Stability against breakup of charges (−1, +4, −1, −1) of masses (10, 1.5, 1.5, 1)

Four point charges move in continuous three-dimensional space, with H = Σ pᵢ²/2mᵢ + Σᵢ<ⱼ qᵢqⱼ/rᵢⱼ and ħ = 1. Particles 1 to 4 have charges −1, +4, −1, −1 and masses 10, 1.5, 1.5, 1. E is the bottom of the spectrum, at zero total momentum. Labels such as 12 name groups of particles. Is there a bound state, and by how much?

All bounds are rounded outwards (lower ones down, upper ones up). Percentages come from the printed numbers and, except the first trial function's, are rounded down.

By the HVZ theorem the continuum starts at the lowest breakup into two fragments. A trial energy proves binding only against lower bounds on those. A fragment with no attraction counts as 0, and a pair with attraction −g/r and ν = 1/mᵢ + 1/mⱼ has −g²/(2ν). Triples are bounded below by a verified local energy (Barta) or by their pairs. Upper bounds come from Gaussians or from their own breakups. Rounded outwards:
12: g = 4, ν = 23/30, energy [−10.4348, −10.4347]
23: g = 4, ν = 4/3, energy −6
24: g = 4, ν = 5/3, energy −4.8
123: [−15.2796, −15.2566], at least 46% below its pair 12
124: [−14.0713, −14.0468], at least 34% below its pair 12
234: [−9.4892, −9.4701], at least 57% below its pair 23

The breakups are:
fragments | their charges | energy
123 + 4 | +2, −1 | [−15.2796, −15.2566]
124 + 3 | +2, −1 | [−14.0713, −14.0468]
12 + 34 | +3, −2 | [−10.4348, −10.4347]
234 + 1 | +2, −1 | [−9.4892, −9.4701]
14 + 23 | −2, +3 | −6
13 + 24 | −2, +3 | −4.8
134 + 2 | −3, +4 | 0
The lowest is 123 + 4. If the lowest breakup has oppositely charged fragments, their 1/r tail binds them. Here every breakup is of that type. So the system is bound whatever a trial function gives.

A first trial function is exp(−Σ aᵢⱼrᵢⱼ²), with a₁₂ = 7.3, a₂₃ = 1.5, a₂₄ = 0.66 and the rest zero. Its kinetic energy is (3/2)Σaν ≈ (3/2)(7.3 × 23/30 + 1.5 × 4/3 + 0.66 × 5/3) ≈ 13.05. Each ⟨1/r⟩ is √(8/(πΩ)), where Ω is the pair's resistance in a network of conductances aᵢⱼ: Ω₁₂ = 0.1370, Ω₁₃ = 0.8037, Ω₁₄ = 1.652, Ω₂₃ = 0.6667, Ω₂₄ = 1.515, Ω₃₄ = 2.182. The potential energy is −4 × 4.311 + 1.780 + 1.242 − 4 × 1.954 − 4 × 1.296 + 1.080 ≈ −26.14. The total, about −13.09, is 14% short of −15.2796.

Sums of such Gaussians, with every aᵢⱼ locally optimized as a random search adds terms, under a growing cap on their widths, give in ball arithmetic the upper bounds U. Margins are relative, and rounded down.
Gaussians | U | margin below −15.2796 | below −15.2566 (no proof) | seconds
1 | −14.54 | −4.85% | −4.70% | 0.01
3 | −16.38 | 7.20% | 7.36% | 0.05
8 | −17.09 | 11.8% | 12.0% | 0.2
20 | −17.2808 | 13.0% | 13.2% | 0.8
60 | −17.3230 | 13.3% | 13.5% | 2.4
200 | −17.3260 | 13.3% | 13.5% | 9.7

U first passes −15.2796 with three Gaussians. The system is bound, by at least 2.04. A separate splitting of H into triples gives E ≥ −17.602, so the binding energy is at most 2.35.

In the last trial state (⟨1/r⟩ is rounded so as to raise the energy, and ⟨r⟩ is uncertified):
pairs | qᵢqⱼ | ⟨1/r⟩ | ⟨r⟩ | ⟨r⟩ of the pair alone
12 | −4 | 5.3486 | 0.278 | 0.288
13 | +1 | 2.5342 | 0.540 | –
14 | +1 | 1.8411 | 0.772 | –
23 | −4 | 2.8051 | 0.533 | 0.500
24 | −4 | 1.9623 | 0.772 | 0.625
34 | +1 | 1.4373 | 0.936 | –